Truncating the repulsion without losing the lower bound

Example 1: metaboric acid, in cc-pVDZ

Metaboric acid (BHO₂, SMILES OB=O, with its heavy atoms numbered from the left). Its nuclei are fixed at these points, in Å:
O1 0.102 −1.178 0
B 0.001 0.123 0
O3 −0.019 1.319 0
H −0.668 −1.738 0
We keep 16 electrons in 44 localized RHF/cc-pVDZ orbitals, and freeze 6 core electrons. Filled in Hartree–Fock: 1 = sp(O1), 2 = pz(O1), 3 = σ(O1–B), 4 = σ(O1–H), 5 = σ(B–O3), 6 = πz(B–O3), 7 = π(B–O3), 8 = sp(O3). Empty: 9 = σ*(O1–B), 10 = σ*(O1–H), 11 = σ*(B–O3), 12 = πz*(B–O3), 13 = π*(B–O3). Outer (empty, and beyond the valence shells): 14–22 = s, px, py, pz, dxy, dyz, dz², dxz, dx²−y² on O1; 23–31 = s, px, py, pz, dxy, dyz, dz², dxz, dx²−y² on B; 32–40 = s, px, py, pz, dxy, dyz, dz², dxz, dx²−y² on O3; 41–44 = s, px, py, pz on H.

H is the Hamiltonian in these orbitals, defined by its integrals rounded to doubles, and E₀ is its lowest singlet energy, in this finite basis and not the continuum. Energies are in millihartree, measured from the Hartree–Fock energy, rounded to −175.09362 hartree. Hartree–Fock means the solution that our iterations reach, which need not be the lowest. Bounds are proved, rounding errors included, and other numbers are only computed. The bounds are rounded outwards, and the windows between them come from the printed numbers. A solve can stop short of its optimum, usually by under 0.1 millihartree, so two solves of the same program can differ slightly.

A lower bound comes from a semidefinite program that writes H minus the bound as a sum of squares, plus terms that vanish at this electron number and spin. The P, Q and G conditions supply the squares O†O in which O is a sum of terms a_p a_q (P), of terms a†_p a†_q (Q), or of terms a†_p a_q and a constant (G). The T2′ condition supplies (C + u)†(C + u) + (C + v)(C + v)†, whose three-body parts cancel. Here C is a sum of cubic terms a†_p a_q a_r, and u and v are sums of single annihilators. We use the doublet part of T2′, in which C has spin ½ and is a sum of terms E_pq a_r, where E_pq = a†_p↑ a_q↑ + a†_p↓ a_q↓. The dual program minimizes the energy over one- and two-electron density matrices that give the vanishing terms a zero mean and no allowed square a negative one. No real state need have these relaxed density matrices.

An upper bound comes from a trial state, for which we try two or more choices of orbitals and starting point, suggested by a rough solve with T2′, and keep the most promising. Apart from the bound, we compute the state's second-order perturbation correction, from a random sample of its terms if there are too many to sum.

A selected-CI trial state of about 1 million determinants in localized orbitals gives E₀ ≤ −448.6, and second-order perturbation theory would lower its energy by 14.4. P, Q and G give E₀ ≥ −574.0, so the window between the bounds is 125.4 wide. Adding T2′ gives E₀ ≥ −466.2, a window of 17.6.

Large calculations often approximate the integrals by a few factors, but simply dropping the rest could move the energy either way. Here is a truncation that can only lower it. As a matrix on the 44·45/2 = 990 pairs of orbitals, (pq|rs) is positive semidefinite, so it is a sum of products L_pq L_rs, with symmetric factors L. Let L̂ = Σ L_pq a†_p a_q, summed over spin. Each factor contributes ½L̂² to H, less a one-electron term that cancels the self-repulsion. We keep every one-electron term. But for all except the first k factors we replace ½L̂² by its tangent ℓL̂ − ½ℓ², which lowers H by the square ½(L̂ − ℓ)². We then bound what is left with P, Q, G and T2′.

With ℓ equal to the trial state's mean of L̂, the loss is, to first order, half the sum of the dropped factors' variances, unless the truncation brings another state down. Any orthogonal mixing of the factors gives the same integrals, so we compare four ways to choose them. For each we show some factors, with their largest elements L_pq in √hartree, and then truncate further and further.

Eigenvectors. Diagonalize the matrix (pq|rs) on ordered pairs, and take the largest eigenvalues first.
factor | largest elements | Σ L_pq² | variance in the trial state
1 | 0.74 at 3,3: σ(O1–B), σ(O1–B); 0.72 at 18,18; 0.72 at 22,22 | 16000 | 130
2 | 0.57 at 8,8: sp(O3), sp(O3); 0.57 at 40,40; 0.57 at 38,38 | 7500 | 430
3 | 0.48 at 42,42: outer px(H), outer px(H); 0.47 at 44,44; 0.47 at 43,43 | 2400 | 410
5 | 0.25 at 20,2: outer dz²(O1), pz(O1); 0.21 at 3,2; 0.20 at 17,14 | 1400 | 470
24 | 0.13 at 36,5: outer dxy(O3), σ(B–O3); −0.11 at 38,36; −0.11 at 20,20 | 410 | 170
49 | 0.09 at 42,42: outer px(H), outer px(H); 0.09 at 19,2; 0.05 at 20,3 | 120 | 64
81 | 0.06 at 16,16: outer py(O1), outer py(O1); 0.05 at 40,40; −0.04 at 36,36 | 63 | 17
Keeping the first k:
k | largest error in an integral | half the dropped variance in Hartree–Fock | in the trial state | E₀ ≥ | loss
310 | 0.0081 | 0.17 | 0.17 | −466.4 | 0.2
215 | 0.36 | 2.9 | 2.9 | −469.1 | 2.9
133 | 3.8 | 33 | 33 | −499.8 | 33.6
106 | 15 | 80 | 82 | −548.9 | 82.7
64 | 30 | 340 | 350 | −815.4 | 349.2
47 | 39 | 880 | 890 | −1362.9 | 896.7

Pivoted Cholesky. Each factor removes the largest remaining diagonal element (pq|pq).
factor | largest elements | Σ L_pq² | variance in the trial state
1 | 0.94 at 5,5: σ(B–O3), σ(B–O3); 0.78 at 36,36; 0.78 at 37,37 | 11000 | 300
2 | 0.89 at 4,4: σ(O1–H), σ(O1–H); 0.74 at 10,10; 0.72 at 22,22 | 9000 | 310
3 | 0.68 at 8,8: sp(O3), sp(O3); 0.42 at 34,34; 0.41 at 40,40 | 2900 | 450
5 | 0.55 at 1,1: sp(O1), sp(O1); 0.27 at 21,21; 0.26 at 15,15 | 1800 | 450
56 | 0.18 at 33,7: outer px(O3), π(B–O3); −0.09 at 33,13; 0.07 at 40,32 | 190 | 99
69 | 0.16 at 18,1: outer dxy(O1), sp(O1); −0.09 at 22,4; −0.07 at 22,10 | 140 | 92
78 | 0.15 at 37,6: outer dyz(O3), πz(B–O3); 0.09 at 38,8; −0.07 at 38,5 | 120 | 83
Keeping the first k:
k | largest error in an integral | half the dropped variance in Hartree–Fock | in the trial state | E₀ ≥ | loss
310 | 0.021 | 0.58 | 0.58 | −466.8 | 0.6
215 | 0.71 | 11 | 11 | −477.3 | 11.1
133 | 4.8 | 130 | 130 | −601.4 | 135.2
106 | 13 | 400 | 390 | −865.3 | 399.1
64 | 27 | 1000 | 1000 | −1530.9 | 1064.7

Fluctuations in Hartree–Fock. Mix the factors so that their covariance matrix in Hartree–Fock is diagonal, and take the largest variance first. To break ties, we first add 10⁻⁴ times their overlap matrix Σ L_pq L′_pq.
factor | largest elements | Σ L_pq² | variance in the trial state
1 | 0.53 at 8,8: sp(O3), sp(O3); 0.49 at 40,40; 0.49 at 38,38 | 4400 | 700
2 | 0.49 at 1,1: sp(O1), sp(O1); 0.48 at 18,18; 0.48 at 20,20 | 4000 | 720
3 | 0.39 at 3,3: σ(O1–B), σ(O1–B); 0.30 at 5,5; 0.26 at 9,9 | 2100 | 510
5 | 0.27 at 20,2: outer dz²(O1), pz(O1); 0.21 at 3,2; 0.19 at 17,14 | 1300 | 510
54 | 0.10 at 12,12: πz*(B–O3), πz*(B–O3); 0.09 at 20,20; 0.09 at 19,19 | 240 | 45
78 | 0.13 at 16,16: outer py(O1), outer py(O1); 0.13 at 44,44; −0.12 at 34,34 | 240 | 9.2
79 | 0.10 at 33,33: outer px(O3), outer px(O3); 0.09 at 35,35; 0.08 at 11,11 | 160 | 8.3
Keeping the first k:
k | largest error in an integral | half the dropped variance in Hartree–Fock | in the trial state | E₀ ≥ | loss
310 | 0.15 | under 0.001 | 0.028 | −466.2 | within rounding
215 | 2.7 | 0.010 | 0.60 | −466.9 | 0.7
133 | 30 | 0.60 | 4.4 | −471.2 | 5.0
106 | 250 | 7.1 | 13 | −479.7 | 13.5
64 | 320 | 160 | 170 | −645.6 | 179.4
47 | 460 | 510 | 530 | −1019.2 | 553.0

Fluctuations in the trial state. Do the same with their covariance in the trial state.
factor | largest elements | Σ L_pq² | variance in the trial state
1 | 0.50 at 1,1: sp(O1), sp(O1); 0.49 at 18,18; 0.49 at 20,20 | 4100 | 720
2 | 0.51 at 8,8: sp(O3), sp(O3); 0.48 at 40,40; 0.48 at 38,38 | 4000 | 700
3 | 0.31 at 4,4: σ(O1–H), σ(O1–H); −0.22 at 22,1; −0.21 at 21,2 | 1500 | 510
5 | 0.37 at 3,3: σ(O1–B), σ(O1–B); 0.22 at 9,9; 0.22 at 19,2 | 1600 | 510
42 | 0.14 at 39,7: outer dxz(O3), π(B–O3); −0.12 at 38,6; −0.07 at 39,13 | 110 | 79
64 | 0.05 at 12,11: πz*(B–O3), σ*(B–O3); −0.04 at 25,12; −0.04 at 28,23 | 75 | 26
85 | 0.10 at 22,22: outer dx²−y²(O1), outer dx²−y²(O1); 0.10 at 18,18; 0.09 at 21,21 | 230 | 5.3
Keeping the first k:
k | largest error in an integral | half the dropped variance in Hartree–Fock | in the trial state | E₀ ≥ | loss
310 | 0.090 | 0.0032 | 0.0094 | −466.2 | within rounding
215 | 4.1 | 0.066 | 0.20 | −466.4 | 0.2
133 | 28 | 1.1 | 3.9 | −470.5 | 4.3
106 | 250 | 7.4 | 12 | −479.3 | 13.1
64 | 320 | 160 | 170 | −644.9 | 178.7
47 | 460 | 510 | 530 | −1017.9 | 551.7

The point ℓ can matter too. Any other choice adds ½ Σ (⟨L̂⟩ − ℓ)² to the first-order loss. Keeping 215 eigenvectors:
ℓ for each factor | that addition, in the trial state | E₀ ≥ | loss
its mean in the trial state | 0 | −469.1 | 2.9
its mean in Hartree–Fock | under 0.001 | −469.1 | 2.9
0 | 0.35 | −469.5 | 3.3

Among these tries, the fewest factors that still beat P, Q and G on the whole H are 106 for eigenvectors, 106 for Hartree–Fock fluctuations, 106 for trial-state fluctuations and 215 for Cholesky factors.

Example 2: borinic acid with its B–O bond stretched to 3.35 Å, in 6-31G

The definitions and methods carry over from above, with every symbol now referring to this example.

Borinic acid (BH₃O, SMILES BO), with its B–O bond stretched from 1.33 to 3.35 Å. Its nuclei are fixed at these points, in Å:
B 0.165 −1.834 0
O −0.224 1.494 0
H3 −0.824 −2.463 0
H4 1.226 −2.352 0
H5 0.565 2.036 0
We keep 12 electrons in 22 localized RHF/6-31G orbitals, and freeze 4 core electrons. Filled in Hartree–Fock: 1 = σ(B–O), 2 = σ(B–H3), 3 = σ(B–H4), 4 = sp(O), 5 = pz(O), 6 = σ(O–H5). Empty: 7 = pz(B), 8 = σ*(B–O), 9 = σ*(B–H3), 10 = σ*(B–H4), 11 = σ*(O–H5). Outer (empty, and beyond the valence shells): 12–15 = s, px, py, pz on B; 16–19 = s, px, py, pz on O; 20 = s on H3; 21 = s on H4; 22 = s on H5.

Energies are in millihartree, measured from the Hartree–Fock energy, rounded to −100.95994 hartree.

A selected-CI trial state of about 500,000 determinants in natural orbitals gives E₀ ≤ −296.5, and second-order perturbation theory would lower its energy by 0.26. P, Q and G give E₀ ≥ −340.7, so the window between the bounds is 44.2 wide. Adding T2′ gives E₀ ≥ −300.1, a window of 3.6.

Eigenvectors.
factor | largest elements | Σ L_pq² | variance in the trial state
1 | 0.77 at 4,4: sp(O), sp(O); 0.76 at 5,5; 0.73 at 6,6 | 7000 | 150
2 | 0.53 at 2,2: σ(B–H3), σ(B–H3); 0.53 at 3,3; 0.52 at 9,9 | 3700 | 190
3 | 0.30 at 22,22: outer s(H5), outer s(H5); −0.30 at 2,2; −0.29 at 9,9 | 1200 | 270
5 | 0.27 at 20,20: outer s(H3), outer s(H3); −0.27 at 9,2; 0.27 at 21,21 | 850 | 280
15 | 0.13 at 20,20: outer s(H3), outer s(H3); −0.10 at 21,21; 0.10 at 20,2 | 190 | 78
24 | 0.07 at 6,6: σ(O–H5), σ(O–H5); −0.07 at 13,13; −0.06 at 21,21 | 110 | 49
43 | 0.04 at 20,14: outer s(H3), outer py(B); −0.04 at 21,14; −0.03 at 21,21 | 29 | 11
Keeping the first k:
k | largest error in an integral | half the dropped variance in Hartree–Fock | in the trial state | E₀ ≥ | loss
145 | 5.6×10⁻⁵ | under 0.001 | under 0.001 | −300.1 | within rounding
99 | 0.23 | 0.46 | 0.47 | −300.5 | 0.4
72 | 1.8 | 8.3 | 8.2 | −308.3 | 8.2
49 | 5.9 | 36 | 36 | −337.1 | 37.0
38 | 11 | 79 | 82 | −382.7 | 82.6
22 | 35 | 320 | 320 | −633.9 | 333.8

Pivoted Cholesky.
factor | largest elements | Σ L_pq² | variance in the trial state
1 | 0.93 at 4,4: sp(O), sp(O); 0.78 at 5,5; 0.67 at 19,19 | 5400 | 230
2 | 0.78 at 2,2: σ(B–H3), σ(B–H3); 0.73 at 9,9; 0.58 at 20,20 | 3400 | 110
3 | 0.67 at 6,6: σ(O–H5), σ(O–H5); 0.54 at 11,11; 0.46 at 22,22 | 1500 | 130
5 | 0.40 at 22,22: outer s(H5), outer s(H5); −0.32 at 11,6; 0.16 at 11,11 | 630 | 220
33 | 0.15 at 18,4: outer py(O), sp(O); −0.13 at 16,1; 0.07 at 16,8 | 130 | 82
36 | 0.14 at 1,1: σ(B–O), σ(B–O); −0.10 at 8,1; −0.10 at 18,17 | 110 | 20
44 | 0.12 at 17,5: outer px(O), pz(O); 0.07 at 19,6; −0.06 at 19,4 | 60 | 49
Keeping the first k:
k | largest error in an integral | half the dropped variance in Hartree–Fock | in the trial state | E₀ ≥ | loss
145 | 1.5×10⁻⁴ | 0.0010 | 0.0010 | −300.1 | within rounding
99 | 0.22 | 1.7 | 1.6 | −301.6 | 1.5
72 | 2.7 | 18 | 18 | −318.4 | 18.3
49 | 10 | 110 | 110 | −409.3 | 109.2
38 | 18 | 270 | 260 | −566.2 | 266.1
22 | 34 | 650 | 590 | −963.0 | 662.9

Fluctuations in Hartree–Fock.
factor | largest elements | Σ L_pq² | variance in the trial state
1 | 0.60 at 4,4: sp(O), sp(O); 0.56 at 5,5; 0.45 at 19,19 | 3100 | 590
2 | 0.33 at 7,7: pz(B), pz(B); 0.28 at 8,8; 0.28 at 15,15 | 1200 | 300
3 | 0.30 at 20,20: outer s(H3), outer s(H3); −0.30 at 21,21; 0.30 at 9,9 | 930 | 270
5 | 0.43 at 9,9: σ*(B–H3), σ*(B–H3); 0.42 at 10,10; 0.42 at 2,2 | 1600 | 180
8 | 0.29 at 6,6: σ(O–H5), σ(O–H5); 0.19 at 11,11; −0.16 at 4,4 | 450 | 160
10 | 0.20 at 15,12: outer pz(B), outer s(B); 0.18 at 7,2; 0.18 at 7,3 | 340 | 130
11 | 0.23 at 4,4: sp(O), sp(O); 0.21 at 1,1; 0.21 at 6,6 | 670 | 84
Keeping the first k:
k | largest error in an integral | half the dropped variance in Hartree–Fock | in the trial state | E₀ ≥ | loss
145 | 0.0017 | under 0.001 | under 0.001 | −300.1 | within rounding
99 | 0.77 | under 0.001 | 0.21 | −300.3 | 0.2
72 | 15 | 0.0069 | 1.9 | −302.7 | 2.6
49 | 220 | 0.88 | 6.1 | −329.1 | 29.0
38 | 300 | 11 | 21 | −401.7 | 101.6
22 | 330 | 150 | 180 | −571.5 | 271.4

Fluctuations in the trial state.
factor | largest elements | Σ L_pq² | variance in the trial state
1 | 0.54 at 4,4: sp(O), sp(O); 0.51 at 5,5; 0.41 at 19,19 | 2700 | 610
2 | 0.28 at 9,2: σ*(B–H3), σ(B–H3); 0.28 at 10,3; 0.27 at 7,7 | 950 | 310
3 | 0.30 at 9,9: σ*(B–H3), σ*(B–H3); −0.30 at 21,21; 0.30 at 20,20 | 960 | 270
5 | 0.39 at 2,2: σ(B–H3), σ(B–H3); 0.39 at 3,3; 0.39 at 9,9 | 1400 | 200
28 | 0.11 at 8,7: σ*(B–O), pz(B); 0.09 at 12,7; 0.08 at 15,12 | 97 | 25
36 | 0.08 at 14,7: outer py(B), pz(B); 0.07 at 15,8; 0.04 at 15,1 | 38 | 8.1
37 | 0.08 at 6,6: σ(O–H5), σ(O–H5); −0.05 at 2,2; −0.05 at 3,3 | 50 | 5.2
Keeping the first k:
k | largest error in an integral | half the dropped variance in Hartree–Fock | in the trial state | E₀ ≥ | loss
145 | 0.0036 | under 0.001 | under 0.001 | −300.1 | within rounding
99 | 5.1 | 0.023 | 0.051 | −300.1 | within rounding
72 | 13 | 0.34 | 0.63 | −300.8 | 0.7
49 | 260 | 2.6 | 4.2 | −353.5 | 53.4
38 | 290 | 15 | 18 | −402.6 | 102.5
22 | 370 | 200 | 170 | −572.9 | 272.8

The point ℓ can matter too. Keeping 72 eigenvectors:
ℓ for each factor | that addition, in the trial state | E₀ ≥ | loss
its mean in the trial state | 0 | −308.3 | 8.2
its mean in Hartree–Fock | 0.14 | −308.4 | 8.3
0 | 2.1 | −310.4 | 10.3

Among these tries, the fewest factors that still beat P, Q and G on the whole H are 49 for eigenvectors, 49 for Hartree–Fock fluctuations, 72 for Cholesky factors and 72 for trial-state fluctuations.

Example 3: hypofluorous acid with its F–O–H angle at 95°, in cc-pVDZ

The definitions and methods carry over from above, with every symbol now referring to this example.

Hypofluorous acid (FHO, SMILES OF), with its F–O–H angle set to 95°. Its nuclei are fixed at these points, in Å:
O −0.028 0.689 0
F 0.135 −0.686 0
H −0.998 0.66 0
We keep 14 electrons in 31 localized RHF/cc-pVDZ orbitals, and freeze 4 core electrons. Filled in Hartree–Fock: 1 = sp(O), 2 = pz(O), 3 = σ(O–F), 4 = σ(O–H), 5 = s(F), 6 = p(F), 7 = pz(F). Empty: 8 = σ*(O–F), 9 = σ*(O–H). Outer (empty, and beyond the valence shells): 10–18 = s, px, py, pz, dxy, dyz, dz², dxz, dx²−y² on O; 19–27 = s, px, py, pz, dxy, dyz, dz², dxz, dx²−y² on F; 28–31 = s, px, py, pz on H.

Energies are in millihartree, measured from the Hartree–Fock energy, rounded to −174.74606 hartree.

A selected-CI trial state of about 500,000 determinants in localized orbitals gives E₀ ≤ −400.4, and second-order perturbation theory would lower its energy by 4.1. P, Q and G give E₀ ≥ −501.0, so the window between the bounds is 100.6 wide. Adding T2′ gives E₀ ≥ −406.5, a window of 6.1.

Eigenvectors.
factor | largest elements | Σ L_pq² | variance in the trial state
1 | 0.82 at 3,3: σ(O–F), σ(O–F); 0.81 at 27,27; 0.81 at 8,8 | 16000 | 190
2 | 0.54 at 5,5: s(F), s(F); 0.50 at 26,26; 0.49 at 25,25 | 6100 | 550
3 | 0.55 at 30,30: outer py(H), outer py(H); 0.54 at 31,31; 0.52 at 29,29 | 2300 | 410
5 | 0.25 at 3,3: σ(O–F), σ(O–F); 0.23 at 24,7; 0.22 at 23,6 | 1400 | 600
22 | 0.15 at 29,4: outer px(H), σ(O–H); −0.13 at 11,11; −0.11 at 29,29 | 330 | 140
37 | 0.09 at 31,31: outer pz(H), outer pz(H); 0.09 at 23,6; 0.07 at 27,3 | 130 | 67
62 | 0.10 at 24,24: outer dyz(F), outer dyz(F); −0.09 at 27,27; −0.09 at 27,23 | 63 | 2.8
Keeping the first k:
k | largest error in an integral | half the dropped variance in Hartree–Fock | in the trial state | E₀ ≥ | loss
191 | 0.016 | 0.25 | 0.25 | −406.7 | 0.2
137 | 0.66 | 4.7 | 4.7 | −411.2 | 4.7
96 | 5.6 | 35 | 36 | −442.3 | 35.8
65 | 33 | 100 | 100 | −510.7 | 104.2
45 | 39 | 400 | 410 | −818.8 | 412.3

Pivoted Cholesky.
factor | largest elements | Σ L_pq² | variance in the trial state
1 | 0.99 at 27,27: outer dx²−y²(F), outer dx²−y²(F); 0.93 at 23,23; 0.91 at 5,5 | 12000 | 290
2 | 0.89 at 1,1: sp(O), sp(O); 0.73 at 17,17; 0.73 at 18,18 | 7200 | 410
3 | 0.77 at 30,30: outer py(H), outer py(H); 0.64 at 31,31; 0.63 at 29,29 | 2800 | 240
5 | 0.48 at 7,7: pz(F), pz(F); 0.39 at 25,25; 0.38 at 22,22 | 1300 | 210
6 | 0.41 at 25,7: outer dz²(F), pz(F); 0.36 at 7,5; 0.25 at 22,19 | 1100 | 500
14 | 0.33 at 20,6: outer px(F), p(F); 0.22 at 19,5; 0.21 at 22,7 | 610 | 370
40 | 0.22 at 14,1: outer dxy(O), sp(O); −0.16 at 16,14; 0.13 at 17,15 | 320 | 160
Keeping the first k:
k | largest error in an integral | half the dropped variance in Hartree–Fock | in the trial state | E₀ ≥ | loss
191 | 0.060 | 0.80 | 0.78 | −407.3 | 0.8
137 | 1.4 | 16 | 16 | −422.7 | 16.2
96 | 7.4 | 72 | 73 | −480.0 | 73.5
65 | 23 | 470 | 470 | −879.9 | 473.4

Fluctuations in Hartree–Fock.
factor | largest elements | Σ L_pq² | variance in the trial state
1 | 0.57 at 5,5: s(F), s(F); 0.54 at 7,7; 0.54 at 6,6 | 4800 | 770
2 | 0.53 at 8,8: σ*(O–F), σ*(O–F); 0.50 at 1,1; 0.50 at 2,2 | 4800 | 680
3 | 0.29 at 24,7: outer dyz(F), pz(F); 0.28 at 23,6; −0.23 at 5,5 | 1300 | 640
5 | 0.39 at 7,5: pz(F), s(F); 0.37 at 25,7; 0.31 at 26,6 | 1400 | 590
23 | 0.19 at 26,26: outer dxz(F), outer dxz(F); 0.17 at 25,25; 0.16 at 6,6 | 570 | 140
42 | 0.09 at 20,6: outer px(F), p(F); 0.09 at 23,23; 0.08 at 26,26 | 160 | 61
45 | 0.17 at 25,25: outer dz²(F), outer dz²(F); 0.15 at 26,26; 0.14 at 24,24 | 270 | 55
Keeping the first k:
k | largest error in an integral | half the dropped variance in Hartree–Fock | in the trial state | E₀ ≥ | loss
191 | 0.40 | under 0.001 | 0.074 | −406.6 | 0.1
137 | 9.9 | 0.012 | 1.1 | −407.6 | 1.1
96 | 37 | 0.72 | 4.0 | −410.7 | 4.2
65 | 340 | 18 | 26 | −433.1 | 26.6
45 | 460 | 190 | 210 | −616.7 | 210.2
34 | 520 | 570 | 580 | −1001.0 | 594.5

Fluctuations in the trial state.
factor | largest elements | Σ L_pq² | variance in the trial state
1 | 0.60 at 5,5: s(F), s(F); 0.59 at 7,7; 0.58 at 6,6 | 4800 | 780
2 | 0.47 at 2,2: pz(O), pz(O); 0.47 at 18,18; 0.46 at 8,8 | 3900 | 680
3 | 0.31 at 1,1: sp(O), sp(O); 0.26 at 2,2; 0.25 at 5,5 | 1900 | 630
5 | 0.39 at 7,5: pz(F), s(F); 0.37 at 25,7; 0.32 at 26,6 | 1400 | 590
18 | 0.18 at 15,1: outer dyz(O), sp(O); 0.13 at 17,14; −0.13 at 18,15 | 420 | 190
22 | 0.16 at 19,7: outer s(F), pz(F); −0.13 at 31,4; 0.12 at 22,5 | 230 | 150
40 | 0.15 at 26,26: outer dxz(F), outer dxz(F); 0.14 at 25,25; 0.14 at 23,23 | 330 | 67
Keeping the first k:
k | largest error in an integral | half the dropped variance in Hartree–Fock | in the trial state | E₀ ≥ | loss
191 | 0.66 | 0.0072 | 0.024 | −406.5 | within rounding
137 | 7.7 | 0.16 | 0.46 | −407.0 | 0.5
96 | 36 | 1.0 | 3.5 | −410.1 | 3.6
65 | 330 | 18 | 25 | −432.1 | 25.6
45 | 460 | 190 | 210 | −616.3 | 209.8
34 | 530 | 570 | 580 | −1000.4 | 593.9

The point ℓ can matter too. Keeping 137 eigenvectors:
ℓ for each factor | that addition, in the trial state | E₀ ≥ | loss
its mean in the trial state | 0 | −411.2 | 4.7
its mean in Hartree–Fock | 0.0014 | −411.2 | 4.7
0 | 0.95 | −412.2 | 5.7

Among these tries, the fewest factors that still beat P, Q and G on the whole H are 65 for Hartree–Fock fluctuations, 65 for trial-state fluctuations, 96 for eigenvectors and 96 for Cholesky factors.